A nuclear rotor with two frozen quasiparticles at spin 9: bounds from sums of squares

A rigid core with rotational constants a_k = 6, 2, 1 carries a fixed angular momentum j = (11/2, 0, 11/2). Its energy is Σ a_k (S_k − j_k)², less the constant 211.75. On the 19 states of S = 9, with [S_x, S_y] = iS_z,
H = 6 S_x² + 2 S_y² + S_z² − 66 S_x − 11 S_z.
Bound the lowest eigenvalue E.

Bounds are rounded outwards (lower ones down, upper ones up). Gaps and percentages come from the printed numbers, unless stated otherwise.

A coherent state along the unit vector n has ⟨S_x²⟩ = 76.5 n_x² + 4.5, so ⟨H⟩ = 459 n_x² + 153 n_y² + 76.5 n_z² − 594 n_x − 99 n_z + 40.5. At n = (0.66, 0, √0.5644), E ≤ −182.79. At the unrounded minimum the curvatures of ⟨H⟩/S are 31.68 and 62.41, so harmonic fluctuations would lower its −182.801 by (√62.41 − √31.68)²/4, to −184.091 (uncertified). With m the projection on the unrounded best n, the states m = 8 and 7 lie 47.0 and 94.7 above m = 9, and |⟨9|H|7⟩| ≈ 11.2. Mixing m ≥ 7 gives E ≤ −184.163, m ≥ 5 gives E ≤ −184.273 and m ≥ 1 gives E ≤ −184.284.

Berezin–Lieb. H is an integral over coherent-state projectors, which resolve the identity, of a function found by S_x → 10 n_x and S_x² → 10·10.5 n_x² − 5. So E is at least that function's minimum on the sphere. The function is 630 n_x² + 210 n_y² + 105 n_z² − 660 n_x − 110 n_z − 45. Adding −38.85 (n² − 1) and completing squares, E ≥ −45 + 38.85 − 330²/591.15 − 55²/66.15 ≥ −236.10.

Real squares. Adding −0.27 times the Casimir S_x² + S_y² + S_z² = 90 gives H − 24.3 = 5.73 S_x² + 1.73 S_y² + 0.73 S_z² − 66 S_x − 11 S_z. Completing each square, E ≥ 24.3 − 33²/5.73 − 5.5²/0.73 ≥ −207.20. Equality would need the sharp values S_x ≈ 5.76, S_y = 0 and S_z ≈ 7.53, against ΔS_x ΔS_y ≥ |⟨S_z⟩|/2 ≈ 3.765.

Complex squares are positive too, and bring in the commutators:
A = 5.6 S_x + 2.88 iS_y − 32.8665, A†A = 31.36 S_x² + 8.2944 S_y² − 368.1048 S_x − 16.128 S_z + 1080.20682225,
B = 0.6 S_z − 0.267 iS_y − 4.06, B†B = 0.071289 S_y² + 0.36 S_z² − 0.1602 S_x − 4.872 S_z + 16.4836.
With −0.4 times the Casimir,
H − 36 = 5.6 S_x² + 1.6 S_y² + 0.6 S_z² − 66 S_x − 11 S_z = A†A/5.6 + B†B/0.6 + r S_y² − 32.8665²/5.6 − 4.06²/0.6,
where r = 1.6 − 2.88²/5.6 − 0.267²/0.6 ≈ 4.2×10⁻⁵ > 0. So E ≥ 36 − 32.8665²/5.6 − 4.06²/0.6 ≥ −184.367.

Diagonalization gives E ≤ −184.28482, which is about 1.48 below the best coherent state's −182.801. Gaps are shares of that 1.48. The ground state's unrounded moments give ⟨A†A/5.6⟩ ≈ 0.013, ⟨B†B/0.6⟩ ≈ 0.069 and ⟨r S_y²⟩ ≈ 0.00027. The harmonic estimate is too high by 13%. The best sums of squares of polynomials of degree d in the spin give these bounds, beside the (uncertified) moments of their dual solutions. Each row has its own certificate, which isn't printed, so d = 1 can beat the rounded squares above.
d | operators | E ≥ | gap | ⟨S_x²⟩ | ⟨S_y²⟩ | ⟨S_z²⟩ | ⟨S_x⟩ | ⟨S_z⟩ | time
1 | 4 | −184.36642 | 5.5% | 36.20 | 6.59 | 47.22 | 5.87 | 6.78 | 20 ms
2 | 9 | −184.28490 | 0.0054% | 36.26 | 6.45 | 47.29 | 5.87 | 6.77 | 50 ms
exact | – | −184.28483 | – | 36.26 | 6.45 | 47.29 | 5.87 | 6.77 | –

For other spins, with the linear terms multiplied by S/9, the energy, that scale and each method's gap are below. The row S = 9 uses the figures above, and the others unrounded ones.
S | E ≤ | scale | Berezin–Lieb | real squares | d = 1 | d = 2
2 | −4.93 | 0.122 | 11456% | 3895% | 78% | ≤0.01%
9/2 | −39.92 | 0.645 | 4268% | 1738% | 12% | 0.022%
9 | −184.28 | 1.48 | 3501% | 1548% | 5.5% | 0.0054%
18 | −787.05 | 3.15 | 3186% | 1471% | 2.7% | ≤0.01%
36 | −3248.79 | 6.47 | 3049% | 1439% | 1.3% | ≤0.01%